Local energies for hard-core bosons on a graph of six sites and ten bonds

The bonds ⟨ij⟩ are 1–2, 1–3, 1–4, 2–5, 2–6, 3–4, 3–5, 3–6, 4–5, 4–6. N bosons, at most one to a site, have H = Σ [V nᵢnⱼ − t(bᵢ†bⱼ + bⱼ†bᵢ)]. Enclose the lowest eigenvalue E₀ for
  (a) N = 2; t = 3; V = 8
  (b) N = 2; t = 1 on 1–2, 2–5, 2–6, 3–4 and 2 elsewhere; V = −4 on 1–2, 2–5, 2–6, 3–4 and 6 elsewhere
  (c) N = 2; t = 2 on 3–4, 3 on 1–2, 2–5, 2–6 and 1 elsewhere; V = −4 on 3–4, 8 on 1–2, 2–5, 2–6 and 1 elsewhere

Bounds are rounded outwards (lower ones down, upper ones up). Percentages come from the rounded numbers as printed.

(a) No off-diagonal element is positive, so by Perron–Frobenius some ground state is nonnegative and has every symmetry. Up to the site permutations (1 5 6), (1 5) and (3 4), the amplitudes (with their weights) are ψ₁ on 110000 (3), ψ₂ on 101000 (6), ψ₃ on 100010 (3), ψ₄ on 011000 (2), ψ₅ on 001100 (1). The weight w counts the configurations that share an amplitude. H is symmetric for the squared norm Σ wψ², and ⟨H⟩ = Σ wψ(Hψ)/Σ wψ². On the amplitudes, H acts as
  (Hψ)₁ = 8ψ₁ − 6ψ₃ − 6ψ₄
  (Hψ)₂ = 5ψ₂ − 6ψ₃ − 3ψ₄ − 3ψ₅
  (Hψ)₃ = −6ψ₁ − 12ψ₂
  (Hψ)₄ = −9ψ₁ − 9ψ₂ − 3ψ₄
  (Hψ)₅ = −18ψ₂ + 8ψ₅
The row sums are −4, −7, −18, −21, −10, so E₀ ≥ −21 (Gershgorin).

For any positive ψ, the lowest level is a weighted average of the entry-by-entry ratios Hψ/ψ, as the overlap of ψ with that nonnegative ground state shows. So the least ratio is a lower bound (Barta), while ⟨H⟩ is an upper bound. ψ = (2, 2, 3, 4, 2) gives Hψ = (−26, −26, −36, −48, −20), with ratios −13, −13, −12, −12, −10. The least gives E₀ ≥ −13, and ⟨H⟩ = (−156 − 312 − 324 − 384 − 40)/(12 + 24 + 27 + 32 + 4) = −1216/99 ≤ −12.2828.

ψ = (10, 10, 15, 19, 9) gives Hψ = (−124, −124, −180, −237, −108), with ratios of about −12.4, −12.4, −12, −12.47, −12. The least gives E₀ ≥ −237/19 ≥ −12.4737, and ⟨H⟩ = (−3720 − 7440 − 8100 − 9006 − 972)/(300 + 600 + 675 + 722 + 81) ≤ −12.2952.

ψ = (41, 41, 60, 79, 37) gives Hψ = (−506, −503, −738, −975, −442), with ratios of about −12.34, −12.27, −12.3, −12.34, −11.95. The least gives E₀ ≥ −975/79 ≥ −12.3418, and ⟨H⟩ = (−62238 − 123738 − 132840 − 154050 − 16354)/(5043 + 10086 + 10800 + 12482 + 1369) ≤ −12.2981.

Hence −12.3418 ≤ E₀ ≤ −12.2981, a gap of 0.36% of the trial energy's depth below the best unsymmetrized configuration (at 0). Numerically (uncertified) E₀ ≈ −12.2985, so the lower bound has over 99% of the slack.

(b) Now
  (Hψ)₁ = −4ψ₁ − 2ψ₃ − 4ψ₄
  (Hψ)₂ = 5ψ₂ − 4ψ₃ − ψ₄ − 2ψ₅
  (Hψ)₃ = −2ψ₁ − 8ψ₂
  (Hψ)₄ = −6ψ₁ − 3ψ₂ − ψ₄
  (Hψ)₅ = −12ψ₂ − 4ψ₅
The row sums are −10, −2, −10, −10, −16, so E₀ ≥ −16.

ψ = (5, 2, 3, 5, 5) gives Hψ = (−46, −17, −26, −41, −44), with ratios of about −9.2, −8.5, −8.67, −8.2, −8.8. The least gives E₀ ≥ −46/5 = −9.2, and ⟨H⟩ = (−690 − 204 − 234 − 410 − 220)/(75 + 24 + 27 + 50 + 25) = −586/67 ≤ −8.7462.

ψ = (16, 6, 9, 15, 15) gives Hψ = (−142, −51, −80, −129, −132), with ratios of about −8.875, −8.5, −8.89, −8.6, −8.8. The least gives E₀ ≥ −80/9 ≥ −8.8889, and ⟨H⟩ = (−6816 − 1836 − 2160 − 3870 − 1980)/(768 + 216 + 243 + 450 + 225) = −2777/317 ≤ −8.7602.

ψ = (80, 29, 45, 73, 73) gives Hψ = (−702, −254, −392, −640, −640), with ratios of about −8.775, −8.76, −8.71, −8.77, −8.77. The least gives E₀ ≥ −8.775, and ⟨H⟩ = (−168480 − 44196 − 52920 − 93440 − 46720)/(19200 + 5046 + 6075 + 10658 + 5329) = −1989/227 ≤ −8.7621.

Hence −8.775 ≤ E₀ ≤ −8.7621, a gap of 0.27% of the trial energy's depth below the best unsymmetrized configuration (at −4). Numerically E₀ ≈ −8.7622, so the lower bound has over 99% of the slack.

(c) Now
  (Hψ)₁ = 8ψ₁ − 6ψ₃ − 2ψ₄
  (Hψ)₂ = −ψ₂ − 2ψ₃ − 3ψ₄ − ψ₅
  (Hψ)₃ = −6ψ₁ − 4ψ₂
  (Hψ)₄ = −3ψ₁ − 9ψ₂ − 2ψ₄
  (Hψ)₅ = −6ψ₂ − 4ψ₅
The row sums are 0, −7, −10, −14, −10, so E₀ ≥ −14.

ψ = (2, 3, 3, 5, 4) gives Hψ = (−12, −28, −24, −43, −34), with ratios of about −6, −9.33, −8, −8.6, −8.5. The least gives E₀ ≥ −28/3 ≥ −9.3334, and ⟨H⟩ = (−72 − 504 − 216 − 430 − 136)/(12 + 54 + 27 + 50 + 16) = −1358/159 ≤ −8.5408.

ψ = (5, 10, 8, 16, 13) gives Hψ = (−40, −87, −70, −137, −112), with ratios of about −8, −8.7, −8.75, −8.56, −8.62. The least gives E₀ ≥ −35/4 = −8.75, and ⟨H⟩ = (−600 − 5220 − 1680 − 4384 − 1456)/(75 + 600 + 192 + 512 + 169) = −3335/387 ≤ −8.6175.

ψ = (24, 50, 40, 79, 65) gives Hψ = (−206, −432, −344, −680, −560), with ratios of about −8.58, −8.64, −8.6, −8.61, −8.62. The least gives E₀ ≥ −8.64, and ⟨H⟩ = (−14832 − 129600 − 41280 − 107440 − 36400)/(1728 + 15000 + 4800 + 12482 + 4225) ≤ −8.6191.

Hence −8.64 ≤ E₀ ≤ −8.6191, a gap of 0.45% of the trial energy's depth below the best unsymmetrized configuration (at −4). Numerically E₀ ≈ −8.61915, so the lower bound has over 99% of the slack.